Bounds on the lowest ²A₁ and ⁴B₂ levels of LiH₃³⁺ (T shape, R = 1.5 bohr)

Three electrons move in the continuum around fixed nuclei: H(1), H(2) and H(3) are each a distance R from Li, with H(1) and H(2) opposite and H(3) at right angles to them, where R = 1.5. In atomic units Ĥ = h₁ + h₂ + h₃ + 1/r₁₂ + 1/r₁₃ + 1/r₂₃, with h = −∇²/2 − 3/r_Li − 1/r_H(1) − 1/r_H(2) − 1/r_H(3). Energies omit the nuclear repulsion, 3·3/1.5 + 2·1/2.121 + 1/3 ≈ 7.276. The point group is C2v, with Li at (0, 0, −0.25), H(1) at (0, 1.50, −0.25), H(2) at (0, −1.50, −0.25) and H(3) at (0, 0, 1.25). In each of the sectors ²A₁ (totally symmetric) and ⁴B₂ (transforming like y), the levels are E₀ ≤ E₁ ≤ …, with each multiplet counted once. Enclose E₀.

Bounds are rounded outwards (lower ones and ρ down, upper ones up). Percentage gaps come from the printed numbers.

The simplest bound unites the centres. With the hydrogen-like g_A = −∇²/2 − 6/r_A, h = (1/2)g_Li + (1/6)g_H(1) + (1/6)g_H(2) + (1/6)g_H(3), so dropping the repulsion and filling each g's shells gives at least −40.5 for doublets (1s² 2s) and −27 for quartets (1s 2s 2p). The states of h below −0.83 are counted by the eigenvalues above 1 of its Birman–Schwinger kernel. Expanding that in 2024 Sturmians, with a bound on the rest, shows that eigenvalue number 31 is at most 0.972, so there are only 30: 13×a₁ + 7×b₂ + 7×b₁ + 3×a₂. Gaussian orbitals |i⟩ approximate those, and 3×b₂ + 7×a₁ + 3×b₁ + a₂ more allow for correlation. Bounds on their residuals prove h ≥ Σ eᵢ|i⟩⟨i| − 0.83(1 − P), where P projects on all 44. These are the main ones used below, with their radius about the centre of charge, their mean inverse distance from each kind of centre (which shows where they sit) and their e:

orbital | √⟨r²⟩ | ⟨1/r_Li⟩ | ⟨1/r_H(1)⟩ | ⟨1/r_H(3)⟩ | e
1a₁ | 0.622 | 2.99 | 0.67 | 0.68 | −6.509
1b₂ | 1.47 | 0.86 | 0.88 | 0.56 | −3.256
2a₁ | 1.39 | 0.93 | 0.56 | 1.25 | −3.246
3a₁ | 1.73 | 0.87 | 0.79 | 0.50 | −2.808
1b₁ | 1.5 | 0.90 | 0.56 | 0.59 | −2.747
4a₁ | 1.9 | 0.67 | 0.62 | 0.63 | −2.115
2b₂ | 2.1 | 0.55 | 0.52 | 0.58 | −1.855
1a₂ | 2.2 | 0.53 | 0.52 | 0.44 | −1.756
5a₁ | 2.2 | 0.58 | 0.46 | 0.59 | −1.749

Without repulsion a configuration has its bare energy, the sum of its e. Bazley's projection restores part of the repulsion: by Cauchy–Schwarz, 1/r₁₂ is at least the operator that is (Q r₁₂ Q)⁻¹ on a set Q of orbital pairs and 0 elsewhere. One use of it is to split Ĥ into pairs, as half the sum of hᵢ + hⱼ + 2/rᵢⱼ. Each term is then above −8.416 (³A₁) as a triplet and −10.028 (¹A₁) as a singlet. That gives (3/4)(−8.416 − 10.028) ≥ −13.833 for doublets, which have on average 3/2 pairs of each kind, and (3/2)(−8.416) ≥ −12.624 for quartets, whose three pairs are all triplets. With the three projected repulsions kept together, a state with an electron outside P is only known to lie above the other two electrons' bound plus that electron's −0.83. That is a ceiling on the bounds, at −11.429 − 0.83 = −12.259 for doublets and −9.057 − 0.83 = −9.887 for quartets. With all pairs in Q, the sectors with the lowest bounds are:

sector | lowest configuration | bare | configurations | E₀ ≥
²A₁ | (1a₁)² 2a₁ | −6.509 − 6.509 − 3.246 = −16.264 | 7780 | −13.289
²B₂ | (1a₁)² 1b₂ | −6.509 − 6.509 − 3.256 = −16.274 | 7090 | −13.278
²B₁ | (1a₁)² 1b₁ | −6.509 − 6.509 − 2.747 = −15.765 | 7090 | −12.786
²A₂ | (1a₁)² 1a₂ | −6.509 − 6.509 − 1.756 = −14.774 | 6420 | −12.275
⁴B₂ | 1a₁ 1b₂ 2a₁ | −6.509 − 3.256 − 3.246 = −13.011 | 3330 | −11.108
⁴A₁ | 1a₁ 2a₁ 3a₁ | −6.509 − 3.246 − 2.808 = −12.563 | 3460 | −10.763
⁴B₁ | 1a₁ 2a₁ 1b₁ | −6.509 − 3.246 − 2.747 = −12.502 | 3330 | −10.577
⁴A₂ | 1a₁ 1b₂ 1b₁ | −6.509 − 3.256 − 2.747 = −12.512 | 3124 | −10.556

The next bare energies in ²A₁ are (1a₁)² 3a₁ at −15.826, (1a₁)² 4a₁ at −15.133 and (1a₁)² 5a₁ at −14.767. The next bare energies in ⁴B₂ are 1a₁ 1b₂ 3a₁ at −12.573, 1a₁ 1b₂ 4a₁ at −11.880 and 1a₁ 2a₁ 2b₂ at −11.610. With Q limited to pairs of the lowest orbitals (45 s in all), the ceiling and the first two levels' bounds are:

orbitals | ²A₁ ceiling | E₀ ≥ | E₁ ≥ | ⁴B₂ ceiling | E₀ ≥ | E₁ ≥
2 | −12.478 | −14.895 | −14.457 | −10.586 | −12.356 | −11.918
3 | −12.452 | −14.431 | −13.738 | −10.148 | −11.916 | −11.224
4 | −12.423 | −13.709 | −13.528 | −10.087 | −11.224 | −11.216
6 | −12.417 | −13.519 | −13.337 | −9.940 | −11.220 | −10.966
9 | −12.415 | −13.512 | −13.202 | −9.937 | −11.209 | −10.873
13 | −12.405 | −13.484 | −13.155 | −9.922 | −11.177 | −10.847
30 | −12.387 | −13.458 | −13.121 | −9.914 | −11.161 | −10.823
37 | −12.380 | −13.445 | −13.109 | −9.911 | −11.151 | −10.814
44 | −12.259 | −13.289 | −12.958 | −9.887 | −11.108 | −10.772

For a normalized ψ of K symmetrized correlated Gaussians, λ = ⟨Ĥ⟩ is an upper bound and r = (Ĥ − λ)ψ is the residual. If λ < ρ ≤ E₁, then (Ĥ − E₀)(Ĥ − ρ) ≥ 0, which gives Temple's E₀ ≥ λ − ‖r‖²/(ρ − λ). Even with half its kinetic energy, h is certified to stay above −12. So with T the electrons' kinetic energy and any s > 0, Ĥ + c ≥ (T + s)/2 for c = 36 + s/2. Dividing the product by Ĥ + c discounts the residual's short wavelengths, and gives the weighted bound E₀ ≥ λ − μ(ρ + c)/(ρ − λ) for a certified μ ≥ 2⟨r|(T + s)⁻¹|r⟩. Both norms are rounded up far enough to cover the rounding of λ.

²A₁ has ρ = −12.958, s = 10 and c = 41:

K | λ | ‖r‖² | μ | Temple's bound | weighted bound | seconds
2 | −12.814 | 37.7 | 0.423 | no bound | no bound | 0.2
4 | −12.974 | 26.8 | 0.191 | −1688.0 | −347.726 | 0.4
8 | −13.060 | 20.4 | 0.106 | −213.1 | −42.202 | 1.2
16 | −13.104 | 14.1 | 0.0480 | −109.7 | −22.324 | 3.3
32 | −13.127 | 8.30 | 0.0182 | −62.3 | −16.147 | 11
64 | −13.135 | 5.07 | 0.00525 | −41.8 | −13.967 | 33
128 | −13.137 | 2.87 | 0.00146 | −29.2 | −13.366 | 120

In the last row ρ − λ = 0.179, so the weighted bound subtracts 0.00146·28.042/0.179 ≤ 0.229.

⁴B₂ has ρ = −10.772, s = 10 and c = 41:

K | λ | ‖r‖² | μ | Temple's bound | weighted bound | seconds
2 | −10.740 | 25.7 | 0.378 | no bound | no bound | 0.2
4 | −10.879 | 18.6 | 0.178 | −184.8 | −61.165 | 0.5
8 | −10.990 | 13.9 | 0.101 | −74.8 | −24.995 | 1.2
16 | −11.047 | 10.2 | 0.0498 | −48.2 | −16.522 | 3.2
32 | −11.071 | 7.15 | 0.0176 | −35.0 | −12.851 | 10
64 | −11.079 | 3.77 | 0.00521 | −23.4 | −11.592 | 33
128 | −11.081 | 2.17 | 0.00150 | −18.11 | −11.228 | 110

In the last row ρ − λ = 0.309, so the weighted bound subtracts 0.00150·30.228/0.309 ≤ 0.147.

Here are the lower bounds together. In brackets is each one's gap to the best upper bound, relative to the ionization energy (the ion's ground energy, from a separate trial function, less this level's upper bound: −11.302 + 13.137 = 1.835 for ²A₁) and the mean electron repulsion (1.777 for ⁴B₂).

method | ²A₁ | ⁴B₂
united centres | −40.5 (1491%) | −27 (896%)
bare | −16.264 (170%) | −13.011 (109%)
pairs | −13.833 (38%) | −12.624 (87%)
Bazley, 44 orbitals | −13.289 (8.3%) | −11.108 (1.5%)
Temple | −29.2 (875%) | −18.11 (396%)
weighted | −13.366 (12%) | −11.228 (8.3%)
E₀ ∈ | [−13.289, −13.137] | [−11.108, −11.081]

⁴B₂ − ²A₁ is in [2.029, 2.208], and the first row whose bound on ⁴B₂ proves that order is "bare". Adding at least 7.276 for the centres puts ²A₁ above −6.013, at least 1.709 above separated ground-state Li⁺ + H + H⁺ + H⁺ (at most −(3 − 5/16)² − 1/2 ≤ −7.722, by a screened 1s² trial function). Adding at least 7.276 for the centres puts ⁴B₂ above −3.832, at least 1.668 above separated ground-state Li²⁺ + H + H + H⁺ (−9/2 − 1/2 − 1/2 = −5.5). With only ²B₂ ≥ −13.278 from Bazley's projection, this does not prove ²A₁ to be the lowest doublet. The lowest quartet is ⁴B₂, as the same methods give ⁴A₁ ≥ −10.763, ⁴B₁ ≥ −10.577 and ⁴A₂ ≥ −10.556. The last trial functions have these means, which are not bounds (Σ runs over the electrons or their pairs, and equivalent centres are averaged):

state | kinetic energy | r₁₂ | Σ1/rᵢⱼ | Σ1/r_Li | Σ1/r_H(1) | Σ1/r_H(3)
²A₁ | 8.532 | 1.54 | 2.818 | 6.085 | 1.855 | 2.521
⁴B₂ | 7.168 | 2.00 | 1.777 | 4.504 | 2.104 | 2.307